Completing the square for a quadratic-plus-quartic potential on the line

(a) A particle on the line has H = −d²/dx² + V with V = x⁴/2 + 4x² (ħ²/2m = 1). E₀ is its lowest energy. Bound E₀ from below by factorizing H, and from above by a trial state.
(b) E₀ is its lowest energy among odd states. The rest is as in (a).

Bounds are rounded outwards (lower ones down, upper ones up). Gaps, and the percentages by which bounds miss, come from the rounded numbers as printed.

(a) The ground state has no node, so work among even states. By symmetry all formulas are written for x > 0.

For real W(x), integrating ‖ψ′ + Wψ‖² by parts gives H = A†A + U, with A = d/dx + W and U = V + W′ − W² (W(0) = 0 leaves no boundary term). As A†A ≥ 0, E₀ ≥ inf U, and a number lies under U if the difference can be written with no negative term.

With W = ax, U = x⁴/2 + (4 − a²)x² + a, and inf U is largest near a = 2.06. For W = 51x/25,
  W′ = 51/25 and W² = 2601x²/625
  U = x⁴/2 − 101x²/625 + 51/25
  U − 101/50 = x⁴/2 − 101x²/625 + 1/50 = (1/2)(x² − 1/5)² + 24x²/625 ≥ 0
so E₀ ≥ 101/50 = 2.02.

Upper bound. The mean energy of any trial state is at least E₀. The state ψ = e^(−ax²/2) has ⟨xⁿ⁺²⟩/⟨xⁿ⟩ = (n + 1)/(2a), and kinetic energy a/2. So ⟨H⟩ = a/2 + 3/(8a²) + 2/a, which has a minimum near a = 2.17, and a = 11/5 gives E₀ ≤ 11/10 + 75/968 + 10/11 = 10099/4840 < 2.0866.

So 2.0200 ≤ E₀ ≤ 2.0866, a gap of 3.2% of the zero-point energy. Numerically (uncertified) E₀ ≈ 2.08540. On the same scale the lower bound misses it by 3.1%, and the upper by 0.058%. In the numerical state, ⟨A†A⟩ makes up 7% of E₀ − 101/50 and ⟨U − 101/50⟩ the other 93%.

(b) Writing ψ = xf(|x|) makes f a radial function in 3 dimensions, with ∇²f = f″ + 2f′/x and weight x². Below, x stands for |x|.

For real W(x), integrating ‖f′ + Wf‖² by parts gives H = A†A + U, with A = d/dx + W and U = V + div W − W², where div W = W′ + 2W/x (it is enough to treat f that vanish near x = 0).

With W = ax, U = x⁴/2 + (4 − a²)x² + 3a, and inf U is largest near a = 2.17. For W = 11x/5,
  div W = 33/5 and W² = 121x²/25
  U = x⁴/2 − 21x²/25 + 33/5
  U − 156/25 = x⁴/2 − 21x²/25 + 9/25 = (1/2)(x² − 21/25)² + 9/1250 ≥ 0
so E₀ ≥ 156/25 = 6.24.

With W = bx² + ax, U = (1/2 − b²)x⁴ − 2abx³ + (4 − a²)x² + 4bx + 3a, and inf U is largest near a = 2.11 and b = 0.107. For W = 11x²/100 + 53x/25,
  div W = 11x/25 + 159/25 and W² = 121x⁴/10000 + 583x³/1250 + 2809x²/625
  U = 4879x⁴/10000 − 583x³/1250 − 309x²/625 + 11x/25 + 159/25
  U − 253/40 = (x − 1)²(4879x²/10000 + 2547x/5000 + 7/200) + 3x²/2000 + 3x/5000 ≥ 0
so E₀ ≥ 253/40 = 6.325.

Upper bound. The state f = e^(−ax²/2) has ⟨xⁿ⁺²⟩/⟨xⁿ⟩ = (n + 3)/(2a), and kinetic energy 3a/2. So ⟨H⟩ = 3a/2 + 15/(8a²) + 6/a, which has a minimum near a = 2.26, and a = 9/4 gives E₀ ≤ 27/8 + 10/27 + 8/3 = 1385/216 < 6.4121.

A more flexible state does better. Take f = (1 + 3x²/10)φ with φ = e^(−27x²/20), so that f′/φ = −81x³/100 − 21x/10. Averaging over the normalized φ², ⟨xⁿ⁺²⟩/⟨xⁿ⟩ = 5(n + 3)/27, so ⟨x²⟩ = 5/9, ⟨x⁴⟩ = 125/243, ⟨x⁶⟩ = 4375/6561 and ⟨x⁸⟩ = 21875/19683. Then
  norm = ⟨9x⁴/100 + 3x²/5 + 1⟩ = 5/108 + 1/3 + 1 = 149/108
  kinetic = ⟨6561x⁶/10000 + 1701x⁴/500 + 441x²/100⟩ = 7/16 + 7/4 + 49/20 = 371/80
  potential = ⟨9x⁸/200 + 33x⁶/50 + 29x⁴/10 + 4x²⟩ = 875/17496 + 1925/4374 + 725/486 + 20/9 = 73555/17496
and E₀ ≤ (371/80 + 73555/17496)/(149/108) < 6.4087.

So 6.3250 ≤ E₀ ≤ 6.4087, a gap of 1.3% of the height above the bottom of the well. Numerically (uncertified) E₀ ≈ 6.40836. On the same scale the lower bounds 6.2400 and 6.3250 miss it by 2.6% and 1.3%, and the upper bounds 6.4121 and 6.4087 by 0.058% and 0.0053%. In the numerical state, and for the last W, ⟨A†A⟩ makes up 2% of E₀ − 253/40 and ⟨U − 253/40⟩ the other 98%.